The double occupancy of C2 in 1,3,4-thiadiazole from energy bounds alone

1,3,4-Thiadiazole, C₂H₂N₂S, is the planar ring S–CH–N–N–CH, numbered 1 to 5 in that order. The ring atoms lie on a circle in the yz plane, with z pointing from its centre to S1 and numbers increasing from +z towards +y, and outside bonds are radial. Its bonds, and their symmetric copies, are S1–C2 = 1.73, C2–N3 = 1.31, N3–N4 = 1.34 and C–H = 1.09 Å. Ĥ is the Coulomb Hamiltonian of 6 π electrons (38 more are frozen) in 5 orbitals: π₁² π₂² π₃² of Hartree–Fock (RHF) in cc-pVDZ, and the 2 virtual π combinations closest to the STO-3G space. Its rounded integrals define a finite-basis problem, not the continuum one. Energies are in mEh, with totals counted from E(RHF) = −583.271 Eh. The Fock levels are π₁ −598 (25% each on N3 and N4), π₂ −404 (68% on S1), π₃ −392 (33% each on C2 and C5), π₄ 179 (33% each on C2 and C5) and π₅ 290 (33% each on N3 and N4). Percentages are uncertified weights of orbitals on atoms and, below, of vectors in excitations i → a of the RHF determinant (only the largest are listed).

ψ is the lowest of 28 ¹A₁ states (in C₂v), and A is the double occupancy of C2, n↑n↓ in its atomic π orbital, averaged over its C₂v images. Operators are projected on these states. Atomic orbitals are the valence STO-3G functions, projected on the active orbitals and Löwdin-orthogonalized. Enclose ⟨A⟩ in ψ from the concavity of the lowest energy of Ĥ + λA, using a sharp floor under the second level and these trial states, found anew at each λ in fixed orbitals: Ritz vectors in the Hartree–Fock determinant's Krylov spaces. Bounds are rounded outwards. Widths are taken from the printed bounds; other table entries, intermediate steps and diagnostics use unrounded values.

As exceptions, the worked example's bounds on ⟨A⟩, its δ, each λ* and ratios quoted in the text come from the printed numbers. The Ritz bound U is rounded up, and Temple's L down.

The RHF value is 0.256. A's spectrum lies between A₋ = 0 and A₊ = 1. With ψ as a trial state, the lowest ¹A₁ level of Ĥ + λ(A − 0.26) obeys E₀(λ) ≤ E₀(0) + λ(⟨A⟩ − 0.26). So ⟨A⟩ is enclosed by a Ritz bound U ≥ E₀(0) and Temple's L = E − σ²/(β − E) ≤ E₀(±λ), where E and σ are a trial state's mean energy and spread. β is the second level (at λ = 0, 55% π₂ → π₄) rounded down, and is proved by an untimed Cholesky factorization after lifting the lowest state. λ is in mEh.

Krylov 4 (4 functions) has U = −54.835. At λ = 50, L = −58.8045 − 12.846²/(249 + 58.8045) ≈ −59.341, so ⟨A⟩ ≥ 0.26 + (−59.341 + 54.835)/50 ≈ 0.169. At λ = −50, L = −51.5106 − 10.419²/(252 + 51.5106) ≈ −51.869, so ⟨A⟩ ≤ 0.26 + (−54.835 + 51.869)/50 ≈ 0.201.
λ | E | σ | β | L | ⟨A⟩
−200 | −45.884 | 11.1 | 249 | −46.304 | ≤ 0.218
−100 | −48.877 | 9.90 | 252 | −49.203 | ≤ 0.204
−50 | −51.511 | 10.4 | 252 | −51.869 | ≤ 0.201
−20 | −53.425 | 11.0 | 252 | −53.822 | ≤ 0.210
−10 | −54.117 | 11.2 | 252 | −54.530 | ≤ 0.230
0 | −54.835 | 11.5 | 251 | −55.266 | –
10 | −55.579 | 11.7 | 251 | −56.028 | ≥ 0.140
20 | −56.348 | 12.0 | 251 | −56.817 | ≥ 0.160
50 | −58.805 | 12.8 | 249 | −59.341 | ≥ 0.169
100 | −63.373 | 14.4 | 246 | −64.040 | ≥ 0.167
200 | −74.138 | 17.3 | 237 | −75.105 | ≥ 0.158

Summed over excited states, the uncertified curvature −E₀″(0) is χ = 2×0.0755²/307 (55% π₂ → π₄) + 2×0.190²/532 (52% π₁ → π₄) + 2×0.0855²/624 (40% π₃² → π₄²) + 2×0.0852²/800 (29% π₃² → π₅²) + … ≈ 0.000263. If the uncertainty δ = U − L(0) = 0.431 and χ stayed constant, ±λ would give a width of 2δ/λ + χλ, which is least, 0.030, at λ* = √(0.862/0.000263) ≈ 57. Of the actual 0.032, rounding aside, about 43% comes from curvature, 38% from the errors of L and the rest from the error of U. Upper bounds E cannot replace L: doing so at λ = ±2 would claim [0.18665, 0.18717], and miss the true 0.18602.

For each trial space, trying round λ in a range set by λ*, the excitation gap and A's spread, and with the width in units of 0.0699, the distance from RHF's 0.2559 to the uncertified true 0.1860:
trial | dimension | ms each | δ | λ* | best λ tried | lower | upper | width
RHF | 1 | <0.1 | 180 | 1200 | ±500 | A₋ | 0.7 | 10
Krylov 2 | 2 | 0.2 | 17 | 360 | ±200 | 0.03 | 0.29 | 3.7
Krylov 4 | 4 | 0.3 | 0.43 | 57 | ±50 | 0.169 | 0.201 | 0.46
Krylov 6 | 6 | 0.5 | 0.019 | 12 | ±10 | 0.1827 | 0.1891 | 0.092
Krylov 8 | 8 | 0.6 | 0.00045 | 1.8 | ±2 | 0.18553 | 0.18652 | 0.014

From Krylov 4 to Krylov 8, δ shrinks 960-fold and the width 32-fold. The RHF value, 0.255923, is first excluded by Krylov 4, and Krylov 8 proves that correlation in this space lowers ⟨A⟩ by 0.06940 to 0.07040.